Sobolev-type inequalities for a Coulomb-plus-quartic potential in three dimensions

(a) A particle in three dimensions has H = −∇² + V with V = 2r⁴ − 1/r (ħ²/2m = 1). E₀ is its lowest energy with angular momentum ℓ = 3. Bound E₀ from below by integrals over the classically allowed region.
(b) As in (a), with V = 4r⁴ − 1/r.
(c) As in (a), with V = 9r⁴ − 1/r.

Bounds are rounded outwards (lower ones down, upper ones up), and integrals are rounded up. Gaps and percentages come from the rounded numbers as printed.

(a) Writing ψ = r³Yf(r), with Y a spherical harmonic, makes f a radial function in 9 dimensions, with ∇²f = f″ + 8f′/r and weight r⁸.

On the line, a well −v binds with energy at most κ², where κ^(2p − 1) = Cₚ∫vᵖ, C₁ = 1/2, C₂ = 3/16 and C₃ = 5/36 (Keller's sharp form of Sobolev's inequality). In the variable ln r, H ≥ μ says that the well r²(μ − V) binds with κ ≤ 7/2. V increases, so for μ = V(R) it is enough that Cₚ∫r^(2p − 1)(μ − V)ᵖ dr over (0, R) is at most (7/2)^(2p − 1).

With r = Rs, μ − V = a(1 − s⁴) + b(1/s − 1), where a = 2R⁴ and b = 1/R. Let Iₚ = ∫r^(2p − 1)(μ − V)ᵖ over (0, R).

I₁ = R²(a/3 + b/2) = 2R⁶/3 + R/2. At R = 1.45, with each term rounded up, that is at most 6.197 + 0.725 = 6.922, within the allowed 7, so E₀ ≥ 2·1.45⁴ − 1/1.45 > 8.15.

I₂ = R⁴(a²/12 + 11ab/84 + b²/12) = R¹²/3 + 11R⁷/42 + R²/12. At R = 1.715, with each term rounded up, that is at most 215.8 + 11.5 + 0.3 = 227.6, within the allowed 686/3, so E₀ ≥ 2·1.715⁴ − 1/1.715 > 16.71.

I₃ = R⁶(8a³/315 + 68a²b/1365 + ab²/24 + b³/60) = 64R¹⁸/315 + 272R¹³/1365 + R⁸/12 + R³/60. At R = 1.72, with each term rounded up, that is at most 3527 + 230 + 7 + 1 = 3765, within the allowed 151263/40, so E₀ ≥ 2·1.72⁴ − 1/1.72 > 16.92.

Upper bound. The mean energy of any trial state is at least E₀. The state f = e^(−a²r²/2) has ⟨rⁿ⁺²⟩/⟨rⁿ⟩ = (n + 9)/(2a²) and ⟨r⟩ = 128/(35√π·a), and kinetic energy 9a²/2. So ⟨H⟩ = 9a²/2 + 99/(2a⁴) − 32a/(35√π), which has a minimum near a = 1.68, and a = 5/3 gives E₀ ≤ 25/2 + 8019/1250 − 32/(21√π) < 18.06.

So 16.92 ≤ E₀ ≤ 18.06, a gap of 9.0% of the kinetic energy (12.7). Numerically (uncertified) E₀ ≈ 17.953. On the same scale the lower bounds 8.15, 16.71 and 16.92 miss it by 77%, 9.8% and 8.1%, and the upper by 0.84%.

(b) With r = Rs, μ − V = a(1 − s⁴) + b(1/s − 1), where a = 4R⁴ and b = 1/R.

I₁ = R²(a/3 + b/2) = 4R⁶/3 + R/2. At R = 1.29, with each term rounded up, that is at most 6.145 + 0.645 = 6.79, within the allowed 7, so E₀ ≥ 4·1.29⁴ − 1/1.29 > 10.30.

I₂ = R⁴(a²/12 + 11ab/84 + b²/12) = 4R¹²/3 + 11R⁷/21 + R²/12. At R = 1.525, with each term rounded up, that is at most 211 + 10.1 + 0.2 = 221.3, within the allowed 686/3, so E₀ ≥ 4·1.525⁴ − 1/1.525 > 20.97.

I₃ = R⁶(8a³/315 + 68a²b/1365 + ab²/24 + b³/60) = 512R¹⁸/315 + 1088R¹³/1365 + R⁸/6 + R³/60. At R = 1.53, with each term rounded up, that is at most 3431 + 201 + 6 + 1 = 3639, within the allowed 151263/40, so E₀ ≥ 4·1.53⁴ − 1/1.53 > 21.26.

Upper bound. The state f = e^(−a²r²/2) has ⟨rⁿ⁺²⟩/⟨rⁿ⟩ = (n + 9)/(2a²) and ⟨r⟩ = 128/(35√π·a), and kinetic energy 9a²/2. So ⟨H⟩ = 9a²/2 + 99/a⁴ − 32a/(35√π), which has a minimum near a = 1.89, and a = 15/8 gives E₀ ≤ 2025/128 + 45056/5625 − 12/(7√π) < 22.87.

So 21.26 ≤ E₀ ≤ 22.87, a gap of 10% of the kinetic energy (16.0). Numerically (uncertified) E₀ ≈ 22.736. On the same scale the lower bounds 10.30, 20.97 and 21.26 miss it by 78%, 11% and 9.2%, and the upper by 0.84%.

(c) With r = Rs, μ − V = a(1 − s⁴) + b(1/s − 1), where a = 9R⁴ and b = 1/R.

I₁ = R²(a/3 + b/2) = 3R⁶ + R/2. At R = 1.1, with each term rounded up, that is at most 5.315 + 0.55 = 5.865, within the allowed 7, so E₀ ≥ 9·1.1⁴ − 1/1.1 > 12.26.

I₂ = R⁴(a²/12 + 11ab/84 + b²/12) = 27R¹²/4 + 33R⁷/28 + R²/12. At R = 1.335, with each term rounded up, that is at most 216.4 + 9 + 0.2 = 225.6, within the allowed 686/3, so E₀ ≥ 9·1.335⁴ − 1/1.335 > 27.83.

I₃ = R⁶(8a³/315 + 68a²b/1365 + ab²/24 + b³/60) = 648R¹⁸/35 + 1836R¹³/455 + 3R⁸/8 + R³/60. At R = 1.339, with each term rounded up, that is at most 3545 + 180 + 4 + 1 = 3730, within the allowed 151263/40, so E₀ ≥ 9·1.339⁴ − 1/1.339 > 28.18.

Upper bound. The state f = e^(−a²r²/2) has ⟨rⁿ⁺²⟩/⟨rⁿ⟩ = (n + 9)/(2a²) and ⟨r⟩ = 128/(35√π·a), and kinetic energy 9a²/2. So ⟨H⟩ = 9a²/2 + 891/(4a⁴) − 32a/(35√π), which has a minimum near a = 2.16, and a = 11/5 gives E₀ ≤ 1089/50 + 50625/5324 − 352/(175√π) < 30.16.

So 28.18 ≤ E₀ ≤ 30.16, a gap of 9.5% of the kinetic energy (20.9). Numerically (uncertified) E₀ ≈ 29.951. On the same scale the lower bounds 12.26, 27.83 and 28.18 miss it by 85%, 10% and 8.5%, and the upper by 1.0%.